Bosons with density-assisted hopping on the simple orthorhombic lattice at filling 1/2

Each site of the infinite simple orthorhombic lattice holds any number of bosons, n = b†b. A site has 2 a-axis bonds, 2 b-axis bonds and 2 c-axis bonds.
H = −Σ_a-axis K_ij − ¼ Σ_b-axis K_ij − ½ Σ_c-axis K_ij + Σ u_i, with K_ij = b_i†b_j + (1/3)b_i†(n_i + n_j)b_j + h.c. and u = 8n(n − 1).
Bound e, the lowest energy per site at mean density ⟨n⟩ = 1/2.

Bounds and percentage ranges are rounded outwards (lower ends down, upper ends up), and the tail's coefficients down. Gaps and other percentages come from the printed numbers.

Anderson's bound writes H as a sum of overlapping cluster Hamiltonians h, each at least its lowest level. A chemical potential handles the density: replacing u by v = u + n shifts e by 0.5. Each h conserves N = Σ n, so small N can be diagonalized (levels at or near the minimum are rounded down, to certified floors). For the tail of large N, h is bounded by a sum of one-site floors, since K_ij ≤ κ_i + κ_j with κ = (2/3)n + (2/3)n².
An a-axis bond has h = −K₁₂ + (2/7)(v₁ + v₂). On |1, 1⟩, |2, 0⟩ (symmetrized) it is [4/7, −8/3; −8/3, 36/7]. For N = 0…2 the lowest levels are 0, −0.7143, −0.655. For whole n the floor is (34/21)n² − (8/3)n ≥ 2n − 64/21 on each end, so h ≥ 2N − 128/21, which is at least −0.0953 from N = 3 on.
A b-axis bond has 1/4 times the h of an a-axis bond.
A c-axis bond has 1/2 times the h of an a-axis bond.
So e ≥ −0.5 − 0.7143 − 0.1786 − 0.3572 ≥ −1.751.

For the star of bonds around a site, let h be 0.52u + 0.86n at the centre, plus the mean of 0.27u + 0.51n − K over its 2 a-axis neighbours, plus the mean of 0.07u + 0.1n − 0.25K over its 2 b-axis neighbours, plus the mean of 0.14u + 0.22n − 0.5K over its 2 c-axis neighbours. For N = 0…6 the lowest levels are 0, −0.339, −0.492, −0.5538, −0.5532, −0.49, −0.333, and none is below −0.011 from there to N = 12. For whole n the floor is (449/150)n² − (67/15)n ≥ 0.7n − 163/75 on the centre, (56/75)n² − (139/120)n ≥ 0.7n − 667/600 on each of 2 tips, (59/300)n² − (47/150)n ≥ 0.7n − 1.27 on each of 2 tips and (59/150)n² − (37/60)n ≥ 0.7n − 1.06 on each of 2 tips, so h ≥ 0.7N − 9.0567, which is at least 0.0433 from N = 13 on. The stars add up to H with u replaced by u + 1.69n, so e ≥ −0.845 − 0.5538 ≥ −1.399.

Trial states bound e from above. The best Gutzwiller product of one-site states that was found has probabilities P(0), P(1), … ≈ 0.523, 0.454, 0.022, 0.001, <0.001, … with |⟨b⟩| = 0.63. From its unrounded amplitudes, on-site energy 0.3743 and hopping −1.6359 give e ≤ −1.261. Products of clusters of 2 sites, holding 1/2 of the a-axis bonds, give −1.275. Those of 4 sites, holding 3/4 of the a-axis bonds, give −1.282.

In the table, a cluster's bonds first have equal weights within a class, each with its share of its ends. Then each u, n and bond gets its own weight. The chemical potential is optimized for every entry. Sectors up to the listed N are certified one by one, on symmetric states, which hold the lowest level by Perron–Frobenius. Gaps from the reweighted bounds to −1.282 are relative to T = 1.63, the size of the hopping energy in the cluster product.
clusters | sites | N ≤ | states in the largest sector | e ≥ (equal) | e ≥ (reweighted) | gap | seconds
bonds | 2, 2, 2 | 24 | 13 | −1.751 | −1.751 | 29% | 0.2
4-rings | 4, 4, 4 | 6 | 24 | −1.535 | −1.512 | 14% | 0.1
stars | 7 | 12 | 3906 | −1.401 | −1.399 | 7.2% | 2

Once averaged over the lattice's symmetries, a state has the same ⟨n⟩, ⟨u⟩ and ⟨K⟩ throughout each class, and reweighting exploits that. The optimum of the equally weighted stars has these uncertified averages:
part | averages | its best share of the class's u or K
α: 1 site of degree 6 | ⟨n⟩ = 0.51, ⟨u⟩ = 0.298 | 0.52
β: 2 sites of degree 1 | ⟨n⟩ = 0.51, ⟨u⟩ = 0.278 | 0.27
γ: 2 sites of degree 1 | ⟨n⟩ = 0.42, ⟨u⟩ = 0.208 | 0.07
δ: 2 sites of degree 1 | ⟨n⟩ = 0.47, ⟨u⟩ = 0.255 | 0.14
2 a-axis bonds α–β | ⟨K⟩ = 1.00 | 1.00
2 b-axis bonds α–γ | ⟨K⟩ = 0.85 | 1.00
2 c-axis bonds α–δ | ⟨K⟩ = 0.93 | 1.00
After reweighting, ⟨u⟩ = 0.280 on sites, ⟨K⟩ = 0.98 on a-axis bonds, ⟨K⟩ = 0.91 on b-axis bonds and ⟨K⟩ = 0.95 on c-axis bonds. Leaving the weights of n or of u unoptimized gives −1.400 or −1.399. With all weights free, also making equivalent sites agree on every P(n) up to n = 4 adds nothing visible. At the reweighted optimum (−1.399) the 7-site cluster has N = 3 and 4 with weights 0.50 and 0.50, and P(n) ≈ 0.518, 0.465, 0.017, <0.001, … on a site of degree 6, against 0.522, 0.457, 0.021, <0.001, … in the cluster product. Thus −1.399 ≤ e ≤ −1.282, and the Gutzwiller bound is too high by 1.2% to 8.5% of T.

With the hopping scaled by s, using reweighted stars:
s | e ≥ | Gutzwiller e ≤ | its largest |⟨b⟩|
1/4 | −0.287 | −0.241 | 0.54
1/2 | −0.621 | −0.531 | 0.58
3/4 | −0.993 | −0.873 | 0.61
5/4 | −1.831 | −1.688 | 0.65
As e is concave in s, the true hopping energy at s = 1 is at least (−1.831 + 1.282)/0.25 = −2.196 and at most (−1.282 + 0.287)/0.75 < −1.326.